A waveguide of width 3 with two bulges

x | 0 | 2 | 4 | 6 | 8 | 10 | 16 | 18
ceiling | 3 | 3 | 3 | 1 | 0 | 2 | −1 | 1
floor | 0 | −1 | −3 | −2 | −3 | −3 | −3 | −2

Two hard walls run straight between these heights, and level beyond them. Bound the eigenvalues λₙ of −∇² below the continuum.

Bounds are rounded outwards (lower ones down, upper ones up), and all levels with the potential V are rounded down. Gaps and percentages come from the printed numbers.

The continuum's edge is π²/9 = 1.096623. A cross-section of width w costs at least V = π²/w², so the lowest level of −f″ + Vf is a lower bound. Trial states f(x) times the local transverse ground state instead see W = V + (π²(a² + ab + b²)/3 + (a − b)²/4)/w², where a and b are the floor's and ceiling's slopes. So every level of −f″ + Wf is an upper bound (Born–Huang).

x | w | a, b | Ww²
0 to 2 | 3 to 4 | −1/2, 0 | 13π²/12 + 1/16 = 10.75
2 to 4 | 4 to 6 | −1, 0 | 4π²/3 + 1/4 = 13.41
4 to 6 | 6 to 3 | 1/2, −1 | 5π²/4 + 9/16 = 12.90
6 to 8 | 3 | −1/2, −1/2 | 5π²/4 = 12.34
8 to 10 | 3 to 5 | 0, 1 | 4π²/3 + 1/4 = 13.41
10 to 16 | 5 to 2 | 0, −1/2 | 13π²/12 + 1/16 = 10.75
16 to 18 | 2 to 3 | 1/2, 1 | 19π²/12 + 1/16 = 15.69

At the energy edge − κ², the solution that decays on the left starts with f′/f = κ. By Sturm, a level lies lower exactly if f has a node or ends with f′/f < −κ. In unit steps, integrate with each step's least V at κ = 0.76, and with its largest W at κ = 0.42. The integration carries unrounded values.

to x | w there | least V | f′/f | largest W | f′/f
1 | 7/2 | 0.806 | 0.603 | 1.195 | 0.485
2 | 4 | 0.617 | 0.441 | 0.878 | 0.296
3 | 5 | 0.395 | 0.213 | 0.838 | 0.162
4 | 6 | 0.274 | −0.044 | 0.536 | −0.235
5 | 9/2 | 0.274 | −0.327 | 0.637 | −0.742
6 | 3 | 0.487 | −0.535 | 1.433 | −0.831
7 | 3 | 1.097 | −0.087 | 1.371 | −1.596
8 | 3 | 1.097 | 0.432 | 1.371 | node
9 | 4 | 0.617 | 0.371 | 1.490 | –
10 | 5 | 0.395 | 0.174 | 0.838 | –
11 | 9/2 | 0.395 | 0.038 | 0.531 | –
12 | 4 | 0.487 | 0.005 | 0.672 | –
13 | 7/2 | 0.617 | 0.100 | 0.878 | –
14 | 3 | 0.806 | 0.332 | 1.195 | –
15 | 5/2 | 1.097 | 0.640 | 1.721 | –
16 | 2 | 1.579 | 0.970 | 2.689 | –
17 | 5/2 | 1.579 | 1.022 | 3.922 | –
18 | 3 | 1.097 | 0.810 | 2.510 | –

The first ends above −0.76 with no node, so no level is below 0.5190. The second has a node, so λ₁ ≤ 0.9203. These and finer steps give these levels, where with V only the first is a bound:

step | levels with V | with W
1 | 0.5311, 0.6334, 0.9926 | 0.9112, 0.9297
1/4 | 0.5904, 0.6860, 1.0596 | 0.7828, 0.8296
1/32 | 0.6118, 0.7043, 1.0780 | 0.7523, 0.8063

Cutting off a lead 1.5 widths down with a Robin wall of coefficient κ leaves a tail that costs at least its threshold minus κ². So λₙ is at least the smaller of that and the cut region's n-th level, which finite elements bound by Lehmann–Goerisch. The same functions, with tails that decay at the rate κ, give upper bounds. Binding is the edge minus the upper bound.

n | κ | lower | upper | binding/edge | gap/binding
1 | 0.6122 | 0.721732 | 0.721734 | 34.2% | 0.00053%
2 | 0.574 | 0.767063 | 0.767064 | 30.1% | 0.00030%

Neumann cuts at x = 0 and 18 leave level 3 at or above 1.101, so exactly two levels lie below the edge. Of the binding energies of the first two, in steps of 1/32, V gives 129% and 119%, and W gives 92% and 88%. The stepped V also has one spurious level.